Boundary terms in a cluster bound for the depleted Kondo model on the plaquette ladder at n = 3/4

Spin-½ electrons move on an infinite one-dimensional lattice with sites A, B, C and D in each cell. Each site i of kind A or D also has a localized spin ½, labelled i′. Each cell's bonds, with the far end's cell offset in brackets, are of three types:
  α (in plaquettes): A–B, C–D, with t = 1
  β (in plaquettes): A–C, B–D, with t = 1
  γ (between plaquettes): B–A(1), D–C(1), with t = 0.8
Each site has three bonds.

  H = −Σ_bonds t T_ij + Σ_sites J_K S_i·S_i′,

with T_ij = Σ_σ (c†_iσ c_jσ + h.c.), n_i = n_i↑ + n_i↓ and S_i the spin at i. Here J_K = 4 on A and D; J_K = 0 on B and C. There are n = 3/4 electrons per site, or 3 per cell, and e is the ground-state energy per site.

Take the clusters I = A0 B0 C0 and II = B0 D0 A1, with sites numbered 1 to 3 in that order. Sites are named by position, so B1 is site B of cell 1. Which equalities between the means of equivalent operators raise their lower bound on e most, once the weights of H's own terms are optimized?

Bounds are rounded outwards (lower ones down, upper ones up). Gaps and percentages come from the printed numbers.

Averaging a ground state over the lattice's symmetries keeps its energy and gives equivalent terms equal means. The equivalent sites are A ~ D and B ~ C. So if a cluster operator h has the same total coefficient, for each type of term, as one cell of H − μ Σ n_i, then 4e − 3μ = ⟨h⟩, which is at least the lowest level λ of h over all sectors of particle number and Sᶻ. Each bound has its own best μ, and a cluster's means refer to a mixture of the lowest states of h with the right density. Cluster I has the bonds α 12, β 13. Cluster II has the bonds β 12, γ 13. Equal weights on all their symmetric copies give
  h on I = −2 T_12 − T_13 + (8/3) S_1·S_1′ − μ[(2/3)(n_1 + n_2 + n_3)],
  h on II = −T_12 − 1.6 T_13 + (8/3)(S_2·S_2′ + S_3·S_3′) − μ[(2/3)(n_1 + n_2 + n_3)],
and, adding the two λ, e ≥ −2.5647 at μ ≈ −0.82. The largest sector has 28 states. Some of the means that should agree are (uncertified)
  S_1·S_1′ in I −0.176, S_2·S_2′ in II −0.632, S_3·S_3′ in II −0.447;
  T_13 in I 0.841, T_12 in II 0.727;
  n_1 in I 1.000, n_2 in II 0.918, n_3 in II 0.889;
  n_2 in I 0.800, n_3 in I 0.200, n_1 in II 0.693.
The optimized weights, at μ = −0.59, round to
  h on I = −2 T_12 − 1.5 T_13 + 5.68 S_1·S_1′ + 0.69 n_1 + 0.13 n_2 − 0.04 n_3.
  h on II = −0.5 T_12 − 1.6 T_13 + 0.4 S_2·S_2′ + 1.92 S_3·S_3′ + 0.07 n_2 + 0.42 n_3 + 1.09 n_1.
With 0, 1, 2, … electrons the lowest levels are about 0.00, −4.84, −5.306, −5.303, −5.259, −4.44, 1.56 on I; 0.00, −1.91, −2.387, −2.387, −1.90, 0.01, 3.16 on II. The proved minima give e ≥ [−5.3059 − 2.3875 − 0.59 × 3]/4 ≥ −2.3659. A separate certificate, not shown, has less rounded coefficients, and its own minima over all particle numbers give −2.3658.

Upper bounds come from trial states. Uncorrelated sites, filled at random so as to minimize just the on-site terms, have energy −1.5. A Fermi sea among frozen local spins (a net spin of 0.12 per site) gives e ≤ −1.4213. Matrix-product states of bond dimension 16, 40 and 100 give e ≤ −1.9429, −1.9523 and −1.9535, the last with Sᶻ = 1/2 per cell. A gap is the distance from a lower bound to −1.9535, relative to the energy −1.5 + 1.9535 = 0.4535 gained over the uncorrelated sites.

If operators F and G are equivalent in the lattice, a multiple of F − G may be added to h, and the best one forces ⟨F⟩ = ⟨G⟩. We write d_i = n_i↑ n_i↓, P_ij = c†_i↑ c†_i↓ c_j↓ c_j↑ + h.c., X_ij = Σ_σ (c†_iσ c_jσ + h.c.) n_i,−σ, Y_ij = Σ_σ (c†_iσ c_jσ + h.c.)(n_i,−σ − n_j,−σ)² and S_ij = ½ c†_i σ c_j + h.c. (σ being the Pauli matrices). For the five types of operator whose means disagree most, among simple ones on up to three orbitals, imposing just the most violated relation gives
  S_3′·S_23 in II − S_2′·S_23 in II, with mean 0.340: e ≥ −2.3509;
  S_1′·S_13 in I − S_2′·S_12 in II, with mean 0.242: e ≥ −2.3380;
  Y_13 in I − Y_12 in II, with mean 0.145: e ≥ −2.3563;
  X_32 in II − X_23 in II, with mean 0.115: e ≥ −2.3602;
  n_2 S_2′·S_3′ in II − n_3 S_2′·S_3′ in II, with mean 0.106: e ≥ −2.3588.
Each step below makes such trials and keeps the best, reoptimizing all coefficients. An arrow is a translation, and ~ another symmetry.
step | F | G | their sites | ⟨F⟩, ⟨G⟩ before | both after | lower bound | its rise as a share of the starting gap
1 | S_1′·S_13 in I | S_2′·S_12 in II | A0 C0 ~ D0 B0 | 0.038, −0.204 | −0.053 | −2.3380 | 6.7%
2 | Y_13 in I | Y_12 in II | A0 C0 ~ B0 D0 | 0.646, 0.537 | 0.549 | −2.3359 | 0.5%
3 | n_3 S_2·S_2′ in II | n_2 S_3·S_3′ in II | A1 D0 ~ D0 A1 | −0.385, −0.423 | −0.403 | −2.3337 | 0.5%
4 | S_3′·S_23 in II | S_2′·S_23 in II | A1 D0 ~ D0 A1 | 0.201, 0.149 | 0.175 | −2.3331 | 0.1%
5 | n_1 S_2·S_2′ in II | n_3 S_1·S_1′ in I | B0 D0 ~ C0 A0 | −0.225, −0.251 | −0.242 | −2.3323 | 0.2%
6 | P_13 in I | P_12 in II | A0 C0 ~ B0 D0 | 0.117, 0.099 | 0.111 | −2.3317 | 0.1%
7 | d_2 in II | d_1 in I | D0 ~ A0 | 0.128, 0.110 | 0.112 | −2.3307 | 0.2%
8 | S_2·S_3′ in II | S_2′·S_3 in II | D0 A1 ~ D0 A1 | −0.005, −0.024 | −0.020 | −2.3304 | 0.1%
9 | d_1 in II | d_2 in I | B0 → B0 | 0.088, 0.069 | 0.086 | −2.3300 | 0.1%
10 | X_12 in II | X_31 in I | B0 D0 ~ C0 A0 | 0.266, 0.247 | 0.259 | −2.3297 | 0.1%
11 | n_1 n_3 in I | n_1 n_2 in II | A0 C0 ~ B0 D0 | 0.426, 0.412 | 0.422 | −2.3289 | 0.2%
12 | X_23 in II | X_32 in II | D0 A1 ~ A1 D0 | 0.281, 0.266 | 0.274 | −2.3284 | 0.1%
13 | d_2 S_3·S_3′ in II | d_3 S_2·S_2′ in II | D0 A1 ~ A1 D0 | −0.052, −0.056 | −0.054 | −2.3280 | 0.1%
14 | S_1·S_2 in II | S_1·S_3 in I | B0 D0 ~ A0 C0 | −0.091, −0.095 | −0.095 | −2.3278 | 0.05%
15 | X_21 in II | X_13 in I | D0 B0 ~ A0 C0 | 0.410, 0.402 | 0.403 | −2.3274 | 0.1%

Optimizing the weights of H's terms imposes 7 relations and gives −2.3658. Whole families (on any orbitals, primed or not) add to that:
family | more relations | lower bound | share of that gap closed
+ S_k·S_ij | 2 | −2.3363 | 7.2%
+ n_k S_i·S_j | 5 | −2.3457 | 4.9%
+ S_i·S_j | 3 | −2.3495 | 4.0%
+ d_k S_i·S_j | 5 | −2.3539 | 2.9%
+ X_ij | 4 | −2.3547 | 2.7%
+ Y_ij | 1 | −2.3563 | 2.3%
+ n_i d_j | 4 | −2.3588 | 1.7%
+ P_ij | 1 | −2.3626 | 0.8%
+ d_i | 4 | −2.3641 | 0.4%
+ the families on up to two orbitals together | 19 | −2.3351 | 7.4%
+ the families on up to three orbitals together | 31 | −2.3263 | 10%
The first eight families' largest mismatches at the optimized weights are S_3′·S_23 in II 0.366 against S_2′·S_23 in II 0.026; n_2 S_2′·S_3′ in II 0.035 against n_3 S_2′·S_3′ in II −0.071; S_2′·S_3 in II 0.025 against S_2·S_3′ in II −0.073; d_3 S_2·S_2′ in II −0.044 against d_2 S_3·S_3′ in II −0.077; X_32 in II 0.335 against X_23 in II 0.220; Y_13 in I 0.642 against Y_12 in II 0.497; n_3 d_2 in II 0.104 against n_2 d_3 in II 0.079; P_13 in I 0.125 against P_12 in II 0.077.
The families n_i n_j and d_i d_j, with two relations in all, gain next to nothing alone and have no row. The last row took 0.2 s from a warm start, and the 15 chosen relations reach 97% of its gain over their starting point.

The gap 0.3728 of the best bound splits among the terms of H by the difference of their uncertified means:
term | coefficient per site | mean in the bound | in the best trial state | part of the gap
S_i·S_i′ on A and D | 2 | −0.4222 | −0.5535 | −0.263
T_ij on α bonds | −0.5 | 1.0884 | 0.6534 | 0.218
T_ij on β bonds | −0.5 | 0.9066 | 0.6492 | 0.129
T_ij on γ bonds | −0.4 | 1.2108 | 0.4879 | 0.289

Result: −2.3263 ≤ e ≤ −1.9535, a gap of 82%. The lower bound comes from adding the families on up to three orbitals together, by a separate certificate that is not shown.